OHe⁹⁺ at a bond length of 0.25: a moment bootstrap for the energy, and which identities to add

An electron moves around two fixed nuclei on the z axis: A, of charge 8, at z = −0.125, and B, of charge 2, at z = 0.125. Its distances are a from A and b from B. E is the ground-state energy. In atomic units, without the constant Coulomb energy between A and B,
  H = −∇²/2 + V, with V = −8/a − 2/b.
A large variational calculation gives E ≈ −39.8701 (computed), and the continuum starts at 0. The task is to prove a lower bound without a basis set.

The configurations are |a − b| ≤ 0.25 ≤ a + b. Let c = (a² + b² − 0.0625)/(2ab), the cosine of the angle between the directions to A and B. The lowest state is unique and has no nodes, so it is a function of a and b. With Δ = ∇²,
  |∇a|² = 1, |∇b|² = 1, ∇a·∇b = c, Δa = 2/a, Δb = 2/b.

Let ψ be the lowest state, ⟨X⟩ the mean of X with weight |ψ|², and g = ∇ ln ψ. For any function f, ⟨f(H − E)⟩ = 0, which after integrating by parts reads
  ⟨f|g|²/2 + f(V − E) − Δf/4⟩ = 0.
For any vector field Y, integrating by parts gives
  ⟨Y·g + div Y/2⟩ = 0,
where div(h∇v) = ∇h·∇v + hΔv. Here Y and ∇f must stay bounded near the charges, have no jumps, and grow at most like a power, so that no boundary term is left. The bootstrap keeps a few of these identities, forgets that they come from a wave function, and allows any probability distribution of the configuration and of g that satisfies them. The bound is the lowest energy of any allowed distribution. An identity that this distribution already satisfies can't improve it alone. One that it violates may not either, if other distributions tie with it. To prove a bound, add the identities with multipliers, so that f and Y become sums. Completing the square in g gives
  ⟨f(V − E) − Δf/4 + div Y/2 − |Y|²/(2f)⟩ ≤ 0, provided that f ≥ 0.
So if the function in these brackets is nowhere negative with E₀ in place of E, then (E − E₀)⟨f⟩ ≥ 0, and E ≥ E₀. “Proved” means that this was verified rigorously for all configurations by Bernstein subdivision. Proved bounds are rounded down, and the gaps and their percentages come from the bounds and E as printed. Limits are for ε → 0⁺, and a vanishing probability can still add to a mean that is large there. The distributions are rounded, so they meet even the kept identities only to within about 3% of their terms.

Each round scans a list of 28 simple identities for single additions, taking each f with its matching Y. It also looks for groups, by adding all the identities up to some degree and, if they gain, dropping the least useful in turn. It sets aside additions that gain too little, are numerically doubtful, or would bring more than 6 new identities or 17 in all. Of the rest it keeps the one with the largest estimate of ln(old gap/new gap)/(n + 1), even if another has a better bound. Here n is the number of identities added, and the gap is to the computed E. Any other additions shown are picked afterwards, and only if their bounds are worse and don't nearly tie. The tests on the distributions also come afterwards, and play no part in the choice.

Start with (1), (2) and (3):
  (1) f = 1: ⟨|g|²⟩/2 − 8⟨1/a⟩ − 2⟨1/b⟩ − E = 0.
  (2) Y = ∇a: ⟨∇a·g⟩ + ⟨1/a⟩ = 0.
  (3) Y = ∇b: ⟨∇b·g⟩ + ⟨1/b⟩ = 0.
With f = 1 and Y = 8∇a + 2∇b, E ≥ −50 is proved, which leaves a gap of 10 to the computed E.
The allowed distribution with the lowest energy is about this one (computed), which no wave function has:
  probability 1 at a = 0.2, b = 0.45 (on the axis, on the side of A), with g = −8∇a − 2∇b
  probability 7.8ε at a = 0.25 + ε, b = ε (at B), with g = −8∇a − 2∇b
  probability 5ε at a = ε, b = 0.25 + ε (at A), with g = −8∇a − 2∇b

Round 1. Some of the candidate identities, tested on this distribution with E = −50:
  (4) f = ab: ⟨ab|g|²⟩/2 − ⟨a/b⟩/2 − ⟨b/a⟩/2 − 2⟨a⟩ − 8⟨b⟩ − ⟨c⟩/2 − E⟨ab⟩ = 0.
    Here the left side is 4.50 − 1.20 − 1.75 − 0.40 − 3.60 − 0.50 + 4.50 ≈ 1.55.
  (5) Y = ab∇a: ⟨ab∇a·g⟩ + 3⟨b⟩/2 + ⟨ac⟩/2 = 0.
    Here the left side is −0.900 + 0.675 + 0.100 ≈ −0.125.
  (6) Y = ab∇b: ⟨ab∇b·g⟩ + 3⟨a⟩/2 + ⟨bc⟩/2 = 0.
    Here the left side is −0.900 + 0.300 + 0.225 ≈ −0.375.
  (7) f = b: ⟨b|g|²⟩/2 − ⟨1/b⟩/2 − 2 − 8⟨b/a⟩ − E⟨b⟩ = 0.
    Here the left side is 22.5 − 5.0 − 2.0 − 28.0 + 22.5 ≈ 10.0.
  (8) Y = b∇a: ⟨b∇a·g⟩ + ⟨b/a⟩ + ⟨c⟩/2 = 0.
    Here the left side is −4.50 + 3.50 + 0.50 ≈ −0.50.
  (9) Y = a∇a: ⟨a∇a·g⟩ + 3/2 = 0.
    Here the left side is −2.00 + 1.50 ≈ −0.50.
  (10) f = a: ⟨a|g|²⟩/2 − ⟨1/a⟩/2 − 8 − 2⟨a/b⟩ − E⟨a⟩ = 0.
    Here the left side is 10.0 − 5.0 − 8.0 − 4.8 + 10.0 ≈ 2.2.
  (11) Y = a∇b: ⟨a∇b·g⟩ + ⟨a/b⟩ + ⟨c⟩/2 = 0.
    Here the left side is −2.00 + 2.39 + 0.50 ≈ 0.89.
  (12) Y = b∇b: ⟨b∇b·g⟩ + 3/2 = 0.
    Here the left side is −4.50 + 1.50 ≈ −3.00.
  (13) f = b²: ⟨b²|g|²⟩/2 − 3/2 − 8⟨b²/a⟩ − 2⟨b⟩ − E⟨b²⟩ = 0.
    Here the left side is 10.1 − 1.5 − 10.6 − 0.9 + 10.1 ≈ 7.2.
  (14) Y = b²∇a: ⟨b²∇a·g⟩ + ⟨b²/a⟩ + ⟨bc⟩ = 0.
    Here the left side is −2.03 + 1.33 + 0.45 ≈ −0.25.
  (15) Y = b²∇b: ⟨b²∇b·g⟩ + 2⟨b⟩ = 0.
    Here the left side is −2.03 + 0.90 ≈ −1.13.
Adding identities to those kept so far would give (computed):
  (4), (5) and (6): no gain (meaning under about 1% of what is left to gain)
  (9), (10) and (11): E ≥ −43.0
  (7), (8), (9) and (12): E ≥ −40.7
  (13), (14) and (15): E ≥ −44.3
Keep (7), (8), (9) and (12). Leaving one of them out would give, for example (computed):
  (7), (8) and (9) alone: E ≥ −41.5
  (7), (8) and (12) alone: E ≥ −42.9
With f = 1 + 4.44b and Y = (5.68 − 2.6a + 45b)∇a + (4.43 − 2.4b)∇b, E ≥ −40.74 is proved, which leaves a gap of 0.87.
The allowed distribution with the lowest energy is about this one (computed), which no wave function has:
  probability 0.88 at a = 0.106, b = 0.267 (on the side of A), with g = −7.97∇a − 1.7∇b
  probability 0.12 at a = 0.311, b = 0.066 (on the side of B), with g = −6.06∇a − 3.3∇b
  probability 0.039ε at a = 1/ε, b = 1/ε + 0.25 (far away, on the axis, on the side of A), with g = −9.55∇a + 0.54∇b

Round 2. Some of the candidate identities, tested on this distribution with E = −40.74:
  (11) as above.
    Here the left side is −1.11 + 0.91 + 0.21 ≈ 0.01.
  (10) as above.
    Here the left side is 6.72 − 4.34 − 8.00 − 1.83 + 6.91 ≈ −0.54.
Adding identities to those kept so far would give (computed):
  (11): no gain
  (10): E ≥ −40.56
Keep (10). With f = 1 − a + 2.344b and Y = (6.22 − 9.8a + 24b)∇a + (2.82 − 2.1b)∇b, E ≥ −40.59 is proved, which leaves a gap of 0.72.
The allowed distribution with the lowest energy is about this one (computed), which no wave function has:
  probability 0.81 at a = 0.109, b = 0.275 (on the side of A), with g = −7.65∇a − 1.5∇b
  probability 0.19 at a = 0.291, b = 0.097 (on the side of B), with g = −6.08∇a − 2.79∇b
  probability 0.04ε at a = 1/ε, b = 1/ε + 0.25 (far away, on the axis, on the side of A), with g = −10.6∇a + 1.6∇b

Round 3. Some of the candidate identities, tested on this distribution with E = −40.59:
  (13) as above.
    Here the left side tends to +∞.
  (14) as above.
    Here the left side tends to −∞.
  (4) as above.
    Here the left side tends to +∞.
  (5) as above.
    Here the left side tends to −∞.
  (6) as above.
    Here the left side tends to −∞.
  (15) as above.
    Here the left side tends to −∞.
  (11) as above.
    Here the left side is −1.12 + 0.89 + 0.22 ≈ −0.01.
Adding identities to those kept so far would give (computed):
  (4), (5) and (6): E ≥ −40.33
  (13), (14) and (15): E ≥ −40.14
  (11): no gain
Keep (13), (14) and (15). Leaving one of them out would give, for example (computed):
  (13) and (14) alone: E ≥ −40.32
  (13) and (15) alone: E ≥ −40.16
With f = 1 − 1.1a + 0.825b + 0.25b² and Y = (6.041 − 9.75a + 14b − 5b²)∇a + (1.895 − 3.64b + 4b²)∇b, E ≥ −40.15 is proved, which leaves a gap of 0.28.
The allowed distribution with the lowest energy is about this one (computed), which no wave function has:
  probability 0.623 at a = 0.19, b = 0.25 (on the side of A), with g = −7.28∇a − 1.2∇b
  probability 0.23 at a = 0.213, b = 0.463 (on the axis, on the side of A), with g = −7.8∇a − 0.89∇b
  probability 0.071 at a = 0.264, b = 0.061 (on the side of B), with g = −5.65∇a − 2.22∇b
  probability 0.062 at a = 0.02, b = 0.23 (between A and B, on the side of A), with g = −7.45∇a − 1.1∇b
  probability 0.014 at a = 0.27, b = 0.31 (on the side of A), with g = −7.4∇a − 1.2∇b

Round 4. Some of the candidate identities, tested on this distribution with E = −40.15:
  (11) as above.
    Here the left side is −0.987 + 0.904 + 0.219 ≈ 0.136.
  (4) as above.
    Here the left side is 1.83 − 0.45 − 1.03 − 0.38 − 2.28 − 0.22 + 2.20 ≈ −0.33.
  (5) as above.
    Here the left side is −0.445 + 0.428 + 0.051 ≈ 0.034.
  (16) Y = a²∇a: ⟨a²∇a·g⟩ + 2⟨a⟩ = 0.
    Here the left side is −0.305 + 0.382 ≈ 0.077.
  (6) as above.
    Here the left side is −0.324 + 0.287 + 0.078 ≈ 0.041.
Adding identities to those kept so far would give (computed):
  (4), (5), (11) and (16): E ≥ −39.966
  (6): E ≥ −40.122
  (4), (5) and (6): E ≥ −40.092
Keep (4), (5), (11) and (16). Leaving one of them out would give, for example (computed):
  (4), (5) and (11) alone: E ≥ −40.034
  (4), (11) and (16) alone: E ≥ −40.073
With f = 1 − 0.6a + 0.913b + 2.3ab − 2.1b² and Y = (6.827 − 7.3a + 14.3b − 4a² + 26ab − 26b²)∇a + (1.5753 + 3.8a − 5.57b + 3b²)∇b, E ≥ −39.969 is proved, which leaves a gap of 0.099.
One more round was tried, but did not end in a better proved bound.

With 15 identities, the gap is 0.98% of the first one, and 0.25% of the binding energy.